A relativistic kinetic energy with a quadratic-plus-quartic potential in three dimensions

(a) A particle in three dimensions has H = √(p² + M²) + V with M = 1/2 and V = r⁴ + r² (ħ = c = 1). Enclose its lowest energy E₀.
(b) As in (a), with V = 2r⁴ + r².

Bounds are rounded outwards (lower ones down, upper ones up), and Kato's constant is rounded down. Gaps and percentages come from the rounded numbers as printed.

(a) As e^(−t|p|) preserves positivity, Barta's |p| ≥ (|p|φ)/φ holds for φ > 0. On the Poisson kernel b(b² + r²)^(−2), and on its integral over b, |p| acts as −∂/∂b. By Cauchy–Schwarz, √(p² + M²) ≥ k|p| + M√(1 − k²) for 0 ≤ k ≤ 1.

Kato's inequality has the constant 2/π > 5/8 here, so |p| ≥ (5/8)/r. With k = 12/13 and U = V + (12/13)((5/8)/r),
  r(U − 11/8) = r⁵ + r³ − 11r/8 + 15/26 = r(r − 1/2)²(r² + r + 7/4) + (3/2)(r − 29/48)² + 587/19968 ≥ 0
so E₀ ≥ 11/8 + 5/26 = 163/104 > 1.56.

φ = (1/4 + r²)^(−1) gives |p| ≥ 1/(1/4 + r²). With k = 24/25 and U = V + (24/25)(1/(1/4 + r²)),
  (4r² + 1)(U − 2) = 4r⁶ + 5r⁴ − 7r² + 46/25 = 4r²(r² − 1/2)² + 9(r² − 4/9)² + 14/225 ≥ 0
so E₀ ≥ 2 + 7/50 = 107/50 = 2.14.

φ = (1 + r²)^(−2) gives |p| ≥ (3 − r²)/(1 + r²). With k = 24/25 and U = V + (24/25)((3 − r²)/(1 + r²)),
  (r² + 1)(U − 7/3) = r⁶ + 2r⁴ − 172r²/75 + 41/75 = (r² − 2/5)²(r² + 9/5) + (r² − 38/75)² + 11/5625 ≥ 0
so E₀ ≥ 7/3 + 7/50 = 371/150 > 2.47.

Upper bound. The state ψ = e^(−a²r²/2) has ⟨H⟩ ≤ √(3a²/2 + 1/4) + 15/(4a⁴) + 3/(2a²), by concavity of the root. That is least near a = 1.84, and a = 7/4 gives E₀ ≤ √310/8 + 960/2401 + 24/49 < 3.10.

So 2.47 ≤ E₀ ≤ 3.10, a gap of 26% of the height above M + min V (2.42). Numerically (uncertified) E₀ ≈ 2.916. On the same scale the lower bounds 1.56, 2.14 and 2.47 miss it by 56%, 32% and 18%, and the upper by 7.6%.

(b) Kato's inequality has the constant 2/π > 5/8 here, so |p| ≥ (5/8)/r. With k = 12/13 and U = V + (12/13)((5/8)/r),
  r(U − 3/2) = 2r⁵ + r³ − 3r/2 + 15/26 = r(r − 1/2)²(2r² + 2r + 5/2) + 2(r − 17/32)² + 83/6656 ≥ 0
so E₀ ≥ 3/2 + 5/26 = 22/13 > 1.69.

φ = (1/4 + r²)^(−1) gives |p| ≥ 1/(1/4 + r²). With k = 24/25 and U = V + (24/25)(1/(1/4 + r²)),
  (4r² + 1)(U − 35/16) = 8r⁶ + 6r⁴ − 31r²/4 + 661/400 = (r² − 3/8)²(8r² + 887/76) + (25/76)(r² − 37/200)² ≥ 0
so E₀ ≥ 35/16 + 7/50 = 931/400 > 2.32.

φ = (1 + r²)^(−2) gives |p| ≥ (3 − r²)/(1 + r²). With k = 24/25 and U = V + (24/25)((3 − r²)/(1 + r²)),
  (r² + 1)(U − 123/50) = 2r⁶ + 3r⁴ − 121r²/50 + 21/50 = (r² − 3/10)²(2r² + 37/9) + (4/45)(r² − 3/4)² ≥ 0
so E₀ ≥ 123/50 + 7/50 = 13/5 = 2.6.

Upper bound. The state ψ = e^(−a²r²/2) has ⟨H⟩ ≤ √(3a²/2 + 1/4) + 15/(2a⁴) + 3/(2a²), by concavity of the root. That is least near a = 2.04, and a = 2 gives E₀ ≤ 5/2 + 15/32 + 3/8 = 107/32 < 3.35.

So 2.60 ≤ E₀ ≤ 3.35, a gap of 28% of the height above M + min V (2.66). Numerically (uncertified) E₀ ≈ 3.156. On the same scale the lower bounds 1.69, 2.32 and 2.60 miss it by 55%, 31% and 21%, and the upper by 7.3%.